Sums of squares for a spin-½ chain with XXX, YIY and Z terms

Each site n ∈ ℤ has a spin ½, with Pauli matrices Xₙ, Yₙ, Zₙ, and

H = Σₙ [XₙXₙ₊₁Xₙ₊₂ + 0.5 YₙYₙ₊₂ + 2 Zₙ].

Bound the ground-state energy per site, e, by writing H as a constant plus squares.

Bounds are rounded outwards (lower ones down, upper ones up). Gaps come from the printed numbers.

Term by term, e ≥ −3.5. Anticommuting terms do better: (X₁X₂X₃ + 0.5Y₂Y₄ + 2Z₂)² = 5.25, so e ≥ −√5.25 ≥ −2.292.

A square A†A has a nonnegative mean, and a Pauli string's lies in [−1, 1]. Write ≃ for equality once summed over translates.
A = X₁ − 2X₄ + 2iY₄ has A†A = 9 + 8Z₄ − 4X₁X₄ ≃ 9 + 8Z₁ − 4X₁X₄.
B = 8 + 7Z₃ + 2Y₃Y₅ + 2X₁X₂X₃ + 2X₂X₃X₄ has B†B = 125 + 112Z₃ + 32Y₃Y₅ + 8X₁X₄ + 32X₁X₂X₃ + 32X₂X₃X₄ ≃ 125 + 112Z₁ + 32Y₁Y₃ + 8X₁X₄ + 64X₁X₂X₃.
The summand of H is then ≃ 0.03125 A†A + 0.015625 B†B − 2.234375, so e ≥ −2.234375.

Matrix-product states of bond dimension χ give e ≤ −2.057 (χ = 2), −2.1170 (χ = 4) and −2.1172 (χ = 8 to 32). From its unrounded means, the best has ⟨A†A⟩ = 1.234 and ⟨B†B⟩ = 5.03. With their weights these contribute 0.039 + 0.079 = 0.118, which up to rounding is its excess over −2.234375. The best product state found has −2.0000, which puts the correlation energy at about 0.1172. Gaps to −2.1172 below are fractions of that.

A semidefinite program finds the best squares built from all strings, of limited length, in a window of sites, with leftover terms of H bounded by their size:

most factors | most sites spanned | window | strings | e ≥ | gap | time
1 | 1 | 4 | 13 | −3.062 | 806% | 0.03 s
1 | 1 | 12 | 37 | −3.032 | 781% | 0.03 s
2 | 2 | 4 | 40 | −2.181 | 54% | 0.03 s
2 | 2 | 10 | 112 | −2.1268 | 8.2% | 0.3 s
2 | 3 | 6 | 100 | −2.1242 | 6.0% | 0.2 s
3 | 3 | 4 | 112 | −2.170 | 45% | 0.2 s
3 | 3 | 6 | 208 | −2.1220 | 4.1% | 3 s
2 | 3 | 10 | 184 | −2.1203 | 2.6% | 3 s

So −2.1203 ≤ e ≤ −2.1172. The lower bound comes from the row (2, 3, 10), by a separate certificate that is not printed. The row (2, 3, 6) falls from −2.1242 to −2.131 when the squares may not use Xₙ anywhere, −2.128 without Yₙ, −2.1265 without XₙXₙ₊₂, −2.1260 without XₙXₙ₊₁, −2.1257 without YₙYₙ₊₁, −2.1252 without YₙXₙ₊₁, −2.1252 without XₙYₙ₊₁ and −2.1245 without XₙZₙ₊₁. Other strings, which it uses no more than these, were not tested.

uncertified mean | best row's optimum | trial state
XₙXₙ₊₁Xₙ₊₂ | −0.190 | −0.178
YₙYₙ₊₂ | −0.129 | −0.125
Zₙ | −0.933 | −0.938
XₙXₙ₊₃ | 0.076 | 0.065